The ground-state spin of V₁₁ as a strip of 9 edge-sharing triangles

All 11 sites are V⁴⁺ (s = 1/2). H = Σ J Sᵢ·Sⱼ over 19 bonds (model values, cm⁻¹):
J = 40 on 1–2, 2–3, 3–4, 4–5, 5–6, 6–7, 7–8, 8–9, 9–10, 10–11
J = 20 on 1–3, 2–4, 3–5, 4–6, 5–7, 6–8, 7–9, 8–10, 9–11
Without diagonalizing, which total spin from 1/2 to 11/2 has the least energy E(S)? M is the total Sᶻ.

Bounds are rounded outwards (lower ones down, upper ones up). Differences and the percentage come from the printed bounds.

Lieb–Mattis fails on the loop 1–2–3–1, with its 3 antiferromagnetic bonds. A best collinear state turns 2, 4, 7, 10 down and frustrates 1–3, 2–4, 3–5, 5–6, 6–8, 8–9, 9–11, for an energy −145 + 2×45 = −55 and |M| = 3/2. Others tie with it at |M| = 1/2.

S(A) sums the spins on the sites A, and a ⊗ b → c gives the sizes of two spins and of their sum. In a coupled state Sᵢ acts as gᵢS(A) (projection theorem), with g = 1 at first. Joining A to B adds the energy K times the product S(A)·S(B), where K = Σ J gᵢgⱼ over the bonds between them:
  Align S(9,11) to 1: g = 1/2, inner bonds 20×0.25 = 5.
  S₇ with S₈, 1/2 ⊗ 1/2 → 0: product (0 − 0.75 − 0.75)/2 = −0.75, K = 40, energy −30.
  S₃ with S₄, 1/2 ⊗ 1/2 → 0: product (0 − 0.75 − 0.75)/2 = −0.75, K = 40, energy −30.
  S₁ with S₂, 1/2 ⊗ 1/2 → 0: product (0 − 0.75 − 0.75)/2 = −0.75, K = 40, energy −30.
  S₅ with S₆, 1/2 ⊗ 1/2 → 0: product (0 − 0.75 − 0.75)/2 = −0.75, K = 40, energy −30.
  S(9,11) with S₁₀, 1 ⊗ 1/2 → 1/2: product (0.75 − 2 − 0.75)/2 = −1, K = 2×40×(1/2) = 40, energy −40.
So min E ≤ 5 − 4×30 − 40 = −155, with S = 1/2 carried by S(9,10,11). A matrix-product state certifies E(1/2) ≤ −159.07. Any sector with a lower bound above that is out.

Split H − 48M into solvable pieces, whose minima add up to a lower bound. M′ is a piece's own M:
  22 S₁·S₂ − 22M′ is least at 1/2 ⊗ 1/2 → 0: 22×(−0.75) − 22×0 = −16.5; likewise S₁₀·S₁₁
  2 S₄·S₅ − 2M′ is least at 1/2 ⊗ 1/2 → 0: 2×(−0.75) − 2×0 = −1.5; likewise S₇·S₈
  2 S₃·S(1,2,4,5) is least at 1/2 ⊗ 2 → 3/2: 2×(−1.5) = −3; likewise S₉·S(7,8,10,11)
  9 S(1,2,3)² − 26M′ is least at spin 1/2: 9×0.75 − 26×(1/2) = −6.25; likewise S(9,10,11)²
  10 S(2,3,4)² is least at spin 1/2: 10×0.75 = 7.5; likewise S(8,9,10)²
  9 S(3,4,5)² − 22M′ is least at spin 1/2: 9×0.75 − 22×(1/2) = −4.25; likewise S(7,8,9)²
  10 S(4,5,6)² − 24M′ is least at spin 1/2: 10×0.75 − 24×(1/2) = −4.5; likewise S(6,7,8)²
  10 S(5,6,7)² is least at spin 1/2: 10×0.75 = 7.5
Bonds in several pieces get their full J: 22 + 18 = 40 on 1–2; 18 + 2 = 20 on 1–3, 3–5; 20 + 18 + 2 = 40 on 2–3, 3–4, 4–5; 2×20 = 40 on 5–6 (and bonds equivalent by symmetry). The pieces' fields total 26 + 22 = 48 on 1, 2, 3, 9, 10, 11; 24 + 22 + 2 = 48 on 4, 5, 7, 8; 2×24 = 48 on 6. Subtract the squares' s(s+1) terms, 193.5. The sum is −2×16.5 − 2×1.5 − 2×3 − 2×6.25 + 2×7.5 − 2×4.25 − 2×4.5 + 7.5 − 193.5 = −243, so at M = S, E(S) ≥ −243 + 48S. That reaches −159.07 at S ≈ 1.75, and excludes S ≥ 5/2.

A moment bound minimizes ⟨H⟩ requiring only ⟨O†O⟩ ≥ 0 for spin polynomials O of a given degree (at degree 3, scalars and vectors on connected sites), and that S² acts as S(S+1) in the moments used. Optimality adds two facts about a sector's lowest state: ⟨[H, Sᵢ·Sⱼ×Sₖ]⟩ = 0, and ⟨[O, [H, O]]⟩ ≥ 0 for O = Σ c Sᵢ·Sⱼ. Certified bounds on E(S) (costs are for S = 1/2):
S | multiplets | degree 1 (30 moments, <0.1 s) ≥ | degree 2 (540, 0.8 s) ≥ | + optimality (540, 2 s) ≥ | + degree 3 (1828, 7 s) ≥ | trial ≤
1/2 | 132 | −221.21 | −159.25 | −159.20 | −159.08 | −159.07
3/2 | 165 | −204.52 | −139.34 | −138.53 | −136.85 | −136.72
The spins not listed are already excluded.

Degree 1 removes none; degree 2 removes S = 3/2. E(1/2) is enclosed to 0.01 cm⁻¹ (0.0063% of 159.07). So the ground state has S = 1/2. The lowest level of another spin lies between −136.85 + 159.07 = 22.22 and −136.72 + 159.08 = 22.36 cm⁻¹ higher.

Uncertified, symmetrized ⟨Sᵢ·Sⱼ⟩ at S = 1/2 in the last relaxation (trial state in brackets), for one bond of each symmetry class: −0.72 (−0.72) on 1–2, 0.07 (0.07) on 1–3, −0.09 (−0.09) on 2–3, 0.02 (0.02) on 2–4, −0.63 (−0.63) on 3–4, 0.14 (0.14) on 3–5, −0.26 (−0.26) on 4–5, 0.04 (0.04) on 4–6, −0.46 (−0.46) on 5–6, 0.17 (0.17) on 5–7.